The Neumann gap of a hexomino

· A B C
D E · ·
F · · ·

With ∂ψ/∂n = 0 on the boundary of these 6 unit squares, the continuum −∇² has λ₁ = 0. Bound λ₂. Refine the bounds with high-order elements.

Bounds are rounded outwards (lower ones down, upper ones up). Widths come from the printed bounds.

Let m be the mean of ψ on a square. Over adjacent pairs, Σ(m − m′)² ≤ ∫|∇ψ|², and the variance within the squares is at most ∫|∇ψ|²/π². Adding the variances between and within them gives 1/λ₂ ≤ 1/a + 1/π², where a is the gap of the squares' graph Laplacian.

The graph is a tree. Join every pair of squares by its path. By Cauchy–Schwarz, 6/a is at most the largest total length of the paths through one link.

link | smaller side | sizes | each side's summed distances to it | total length
AE | ABC | 3, 3 | 3, 3 | 3×3 + 3×3 + 3×3 = 27
AB | BC | 2, 4 | 1, 6 | 2×4 + 4×1 + 2×6 = 24
DE | DF | 2, 4 | 1, 6 | 2×4 + 4×1 + 2×6 = 24
BC | C | 1, 5 | 0, 10 | 5 + 10 = 15
DF | F | 1, 5 | 0, 10 | 5 + 10 = 15

So a ≥ 2/9 and λ₂ ≥ 0.217. The Laplacian has the diagonal (2, 2, 1, 2, 2, 1). With 0.267 taken off it, the pivots are 1.73, 1.16, −0.132, 1.73, 2.18, 0.0031. Only C's is negative, so a > 0.267 and λ₂ ≥ 0.259. From above, try a bilinear ψ with these corner values:

  ·   2   7  17  22
−13  −6   3  17  22
−15 −12  −6   ·   ·
−17 −18   ·   ·   ·

Summed from A to F, ∫|∇ψ|² = (526 + 904 + 150 + 262 + 684 + 118)/6 = 1322/3, ∫ψ² = (340 + 4804 + 13764 + 4888 + 1332 + 8704)/36 = 8458/9 and ∫ψ = −1/4. Without its mean, ψ gives λ₂ ≤ 0.469. On triangles of diameter h, Crouzeix–Raviart elements with Liu's correction, and conforming linear ones, give these lower and upper bounds:

h | edges | lower | upper | width/upper | time
1 | 43 | 0.332 | 0.468 | 29% | 7 ms
1/2 | 158 | 0.362 | 0.414 | 13% | 10 ms
1/4 | 604 | 0.375 | 0.396 | 5.3% | 30 ms
1/8 | 2360 | 0.3811 | 0.3890 | 2.0% | 80 ms (also bounding λ₃ to λ₆)

The finest mesh also proves λ₃ ≥ ρ = 1.31. For a normalized trial state u of energy Λ < ρ and a field σ with div σ = −Λu and σ·n = 0 on the walls, let η² = ∫|σ − ∇u|². Lehmann–Goerisch gives 1/λ₂ ≤ 1/Λ + ρη²/(Λ²(ρ − Λ)).

degree | triangles | η² | lower | upper Λ | width/upper | time
2 | 24 | 0.014 | 0.375 | 0.395 | 5.1% | 9 ms
3 | 96, graded | 0.000191 | 0.38472 | 0.38500 | 0.073% | 20 ms
4 | 168, graded | 5.2×10⁻⁶ | 0.3848577 | 0.3848651 | 0.0019% | 30 ms